Eight spin-polarized electrons on Haldane's sphere at 2l = 36 with gate-screened repulsion in the n = 2 level

N = 8 spin-polarized electrons share the 37 orbitals of one Landau level on a sphere, a finite shell with l = 18. That is one flux quantum above the value 2l = 5 N − 5 of Laughlin's ν = 1/5 state. With n_m the number of pairs of angular momentum 2l − m (m odd), and Haldane's pseudopotentials V_m as coefficients,
H = 0.2072 n₁ + 0.1793 n₃ + 0.1325 n₅ + 0.0809 n₇ + 0.058 n₉ + 0.045 n₁₁ + 0.0367 n₁₃ + 0.031 n₁₅ + 0.027 n₁₇ + 0.0241 n₁₉ + 0.0219 n₂₁ + 0.0202 n₂₃ + 0.0189 n₂₅ + 0.0179 n₂₇ + 0.0172 n₂₉ + 0.0166 n₃₁ + 0.0163 n₃₃ + 0.0161 n₃₅.
These are the rounded values for 1/r − 1/√(r² + 16) (in units of e²/εℓ) in the n = 2 Landau level, with r the chord in magnetic lengths ℓ and radius √16. There is no neutralizing background. Bound the ground-state energy E.

Bounds are rounded outwards (lower ones down, upper ones up), and the certificate's constant down. Gaps come from the printed numbers, and the shares of the excess are rounded to sum to 100%.

The 18 numbers n_m ≥ 0 sum to 28. Spread evenly over the pair states they give 2.223, the mean energy of all 3.9×10⁷ states. The occupations 1100000000000000001111100000000000001 of the L_z orbitals give E ≤ 1.712. An unrestricted determinant (0.2 s) gives E ≤ 1.661. The best vector in 556,834 occupation states (210 s) gives E ≤ 1.609. Gaps to the best upper bound are given as shares of the 0.614 gained below that mean.

Minimizing ⟨H⟩ over mean n_m, under conditions that every state obeys, bounds E from below. The rank-k density multipole has the square G_k = 8 + 2 Σ R_k(m) n_m ≥ 0, where the 6j symbol in R_k(m) = 37(−1)^m{18 18 36−m; 18 18 k} makes it a polynomial in x = (36 − m)(37 − m)/684 − 1: R₁ = x, R₂ = (684 x² + x − 228)/455.
With G₁ alone, the minimum 1.108 has n₁₁ = 480/49 and n₁₃ = 892/49, where R₁ ≈ −0.050, −0.193 and G₁ = 0. Dually, with rounded multipliers, every V_m ≥ 0.0478 + 0.0579 R₁, and Σ R_k n_m ≥ −4, so E ≥ 28·0.0478 − 4·0.0579 ≥ 1.106.
With G₁ and G₂ alone, the minimum 1.373 has n₇ ≈ 0.815, n₉ ≈ 20.76 and n₃₅ ≈ 6.43, where R₂ ≈ −0.389, −0.484, 0.991 and G₁ = G₂ = 0. Dually, again with rounded multipliers, every V_m ≥ 0.0718 + 0.1077 R₁ + 0.0521 R₂, so E ≥ 28·0.0718 − 4·0.1598 ≥ 1.371.
With G₁, …, G₃ alone, the minimum 1.462 has n₁ ≈ 1.13, n₉ ≈ 18.49, n₂₅ ≈ 6.32 and n₂₇ ≈ 2.07, where R₃ ≈ 0.241, −0.159, −0.101, −0.333 and G₁ = G₂ = G₃ = 0.
With G₁, …, G₆ alone, the minimum 1.464 has n₁ ≈ 1.18, n₉ ≈ 18.17, n₂₁ ≈ 0.290, n₂₃ ≈ 6.14 and n₃₅ ≈ 2.22, where R₆ ≈ −0.426, −0.231, 0.049, −0.227, 0.939 and G₁ = G₂ = G₃ = G₆ = 0.
Each row gives the bound, and the multipole that its minimum violates most, both from unrounded n_m.
conditions | E ≥ | gap | worst multipole | time
G_k, k ≤ 1 | 1.108 | 82% | G₂ = −18 | <1 ms
G_k, k ≤ 2 | 1.373 | 38% | G₇ = −14 | <1 ms
G_k, k ≤ 3 | 1.462 | 24% | G₆ = −8.2 | 1 ms
G_k, k ≤ 4 | 1.462 | 24% | G₆ = −8.2 | 2 ms
G_k, k ≤ 5 | 1.462 | 24% | G₆ = −8.2 | 2 ms
G_k, k ≤ 6 | 1.464 | 24% | G₇ = −6.4 | 3 ms
G_k, k ≤ 8 | 1.467 | 23% | G₂₃ = −3.4 | 4 ms
G_k, k ≤ 10 | 1.467 | 23% | G₂₃ = −3.4 | 6 ms
G_k, k ≤ 12 | 1.467 | 23% | G₂₃ = −0.65 | 9 ms
G_k, k ≤ 16 | 1.467 | 23% | G₂₃ = −0.65 | 20 ms
G_k, k ≤ 20 | 1.467 | 23% | G₂₃ = −0.65 | 30 ms
G_k, k ≤ 28 | 1.467 | 23% | all ≥ 0 | 90 ms
Onsager's choice, subtracting the potential's own multipole expansion, gives 0.356 (gap 204%).

A rounded certificate for the full linear program subtracts
0.054 G₁ + 0.03 G₂ + 0.008 G₃ + 0.001 G₆ + 0.001 G₇
from H, leaving the constant −0.75200 and pair energies ≥ 0.07908. So E ≥ 28·0.07908 − 0.75200 ≥ 1.462. The best trial state's excess of 0.147 over that sits, by unrounded values, in n₅ (29%), G₃ (20%), G₂ (16%), n₃ (9%), G₁ (6%) and n₇ (6%), with the other 14% in smaller terms. The unrounded certificate, which isn't printed, proves the stronger 1.467.

For cubic O, O†O + OO† has no three-body part, so it constrains the n_m too. Its positivity for O = a†a†a† (T1: 49 blocks up to 6×6, 0.1 s) leaves the bound as it is. Adding O = a†a†a (T2: 53 blocks up to 18×18, 0.3 s) gives 1.510 (gap 16%). In all, 1.510 ≤ E ≤ 1.609, with the lower bound from the run with T2, whose own certificate isn't printed.

The mean n_m for m ≤ 19 at each optimum, and the structure factor from all the unrounded n_m (uncertified):
m | x | spread evenly | linear program | + T1, T2 | best trial
1 | 0.84 | 2.98 | 1.27 | 1.39 | 0.97
3 | 0.64 | 2.82 | 0 | 0.00 | 0.49
5 | 0.45 | 2.65 | 0 | 0.00 | 1.87
7 | 0.27 | 2.48 | 0 | 4.94 | 4.36
9 | 0.11 | 2.31 | 17.45 | 5.98 | 4.47
11 | −0.05 | 2.14 | 0 | 4.10 | 3.34
13 | −0.19 | 1.98 | 0 | 2.80 | 2.21
15 | −0.32 | 1.81 | 0 | 1.75 | 1.60
17 | −0.44 | 1.64 | 2.75 | 0.89 | 1.21
19 | −0.55 | 1.47 | 0.31 | 0.38 | 1.01
G_k/8 for k = 1, …, 12, linear program: 0, 0, 0, 2.66, 1.54, 0, 0, 0.96, 2.59, 0.36, 0.004, 0.60.
+ T1, T2: 0.00, 0.04, 0.19, 2.61, 0.88, 0.51, 0.51, 0.86, 1.18, 1.04, 0.87, 0.81.
Best trial: 0.02, 0.10, 0.45, 1.67, 1.30, 0.69, 0.72, 0.88, 1.01, 1.00, 0.94, 0.93.

Adding ⟨H⟩ ≤ 1.609 and extremizing each quantity proves that every ground state has ⟨n₁⟩ ≤ 3.36, ⟨n₃⟩ ≤ 3.44, 4.24 ≤ ⟨G₄⟩ ≤ 25.32 and G₁ ≤ 1.82. As L(L + 1) = 342 G₁, its angular momentum is L ≤ 24, out of a possible 116.